When does a Dirac level dive? Critical couplings of a Coulomb field with a cubic cap

In the continuum in three dimensions (ħ = c = 1, unit mass), the radial Dirac equations are G′ + κG/r = (1 + E − V)F and F′ − κF/r = (1 − E + V)G. Here V = −ζf, with f = (4 − r³/0.027)/0.9 for r < 0.3 and 1/r beyond. For κ = −1, 1 and −2, bound the ζ at which the lowest level reaches the lower continuum, E = −1. Errors are relative to that ζ.

Bounds are rounded outwards (lower ones down, upper ones up). Errors come from the printed numbers.

At E = −1, eliminating F leaves the form ∫[(G′ + κG/r)²/(ζf) + (2 − ζf)G²] dr, which is positive until the level dives. Completing the square with any y(r) gives ζ ≥ inf L, where L = (2 + y′ − 2κy/r)/((1 + y²)f). Setting the form to zero for a trial G, with averages in G², gives ζ ≤ (1 + √(1 + PK))/P, with P = ⟨f⟩ and K = ⟨(G′/G + κ/r)²/f⟩. From a simple start, and with coefficients from convex optimization, each step adds the term that does best and can be rounded and proved in interval arithmetic, with near ties going to the shorter formula. A few of the others, picked by rank, are compared with it, using unrounded and uncertified optima. The tables give L at a few radii, the lower bound's error, and the time to round and prove it. Errors are measured from the middle of a validated node count's interval.

Take κ = −1.
1. With y = 0.8, L = (2 + 1.6/r)/(1.64f) ≥ 1.32, tightest at r ≈ 0.28.
2. Adding r/(1 + r²) removes 82% of the error. That gain would be 95% as large with r/√(0.25 + r²) and 53% with r/(0.2 + r). The constant drops out. With y = 2.54r/(1 + r²), y′ + 2y/r = 2.54(3 + r²)/(1 + r²)² and L ≥ 1.714, tightest at r ≈ 0.27 and 0.84.
A node count gives 1.8015 < ζ < 1.8016.
step | L(0.07) | L(0.19) | L(0.35) | L(0.66) | L(2) | error | time
1 | 3.42 | 1.53 | 1.40 | 1.78 | 3.41 | 27% | 10 ms
2 | 2.092 | 1.813 | 1.784 | 1.741 | 2.668 | 4.9% | 40 ms
G = r e^(−3.4r) has P ≈ 2.68734 and K = ⟨3.4²/f⟩ ≈ 5.30144, so ζ ≤ 1.826 (1.4%). G = r² e^(−7.7√r) has P ≈ 2.65867 and K = ⟨(1/r − 3.85/√r)²/f⟩ ≈ 5.15023, so ζ ≤ 1.818 (0.91%).

Take κ = 1.
1. With y = −0.8, L = (2 + 1.6/r)/(1.64f) ≥ 1.32, tightest at r ≈ 0.28.
2. Adding 1/(0.01 + r) removes 91% of the error. That gain would be 98% as large with 1/r. With y = 0.5 − 0.397/(0.01 + r), y′ − 2y/r = −1/r + 79.4(1 + 150r)/(r(1 + 100r)²) and L ≥ 2.057, tightest at r ≈ 0.086, 0.23 and 0.74.
A node count gives 2.1269 < ζ < 2.1270.
step | L(0.07) | L(0.18) | L(0.32) | L(0.61) | L(1) | error | time
1 | 3.42 | 1.58 | 1.37 | 1.72 | 2.20 | 38% | 10 ms
2 | 2.067 | 2.068 | 2.150 | 2.089 | 2.151 | 3.3% | 90 ms
G = r² e^(−4.5r) has P ≈ 2.13751 and K = ⟨(3/r − 4.5)²/f⟩ ≈ 5.69261, so ζ ≤ 2.166 (1.8%). G = r^(7/2) e^(−11√r) has P ≈ 2.17625 and K = ⟨(4.5/r − 5.5/√r)²/f⟩ ≈ 5.70673, so ζ ≤ 2.143 (0.75%).

Take κ = −2.
1. With y = 0.9, L = (2 + 3.6/r)/(1.81f) ≥ 2.31, tightest at r ≈ 0.29.
2. Adding r/(0.01 + r²) removes 85% of the error. That gain would be 96% as large with r e^(−10r). With y = 1.53 − 0.252r/(0.01 + r²), y′ + 4y/r = 6.12/r − 126(1 + 60r²)/(1 + 100r²)² and L ≥ 2.687, tightest at r ≈ 0.094, 0.29 and 0.55.
3. Adding r e^(−20r) removes 29% of the error. That gain would be 90% as large with r/(0.04 + r²). With y = 1.62 − 0.302r/(0.01 + r²) + 20r e^(−20r), y′ + 4y/r = 6.48/r − 151(1 + 60r²)/(1 + 100r²)² + 100(1 − 4r)e^(−20r) and L ≥ 2.707, tightest at r ≈ 0.28 and 0.68.
A node count gives 2.7556 < ζ < 2.7557.
step | L(0.1) | L(0.23) | L(0.38) | L(0.66) | L(1) | error | time
1 | 4.77 | 2.47 | 2.41 | 2.72 | 3.09 | 16% | 20 ms
2 | 2.709 | 2.834 | 2.702 | 2.696 | 2.791 | 2.5% | 0.1 s
3 | 2.880 | 2.760 | 2.762 | 2.710 | 2.760 | 1.8% | 0.1 s
G = r² e^(−5.6r) has P ≈ 2.55844 and K = ⟨5.6²/f⟩ ≈ 14.2645, so ζ ≤ 2.785 (1.1%). G = r^(7/2) e^(−12√r) has P ≈ 2.50393 and K = ⟨(1.5/r − 6/√r)²/f⟩ ≈ 13.6251, so ζ ≤ 2.767 (0.41%).

The local and trial bounds alone prove that κ = −1 dives before κ = 1, and prove that κ = 1 dives before κ = −2.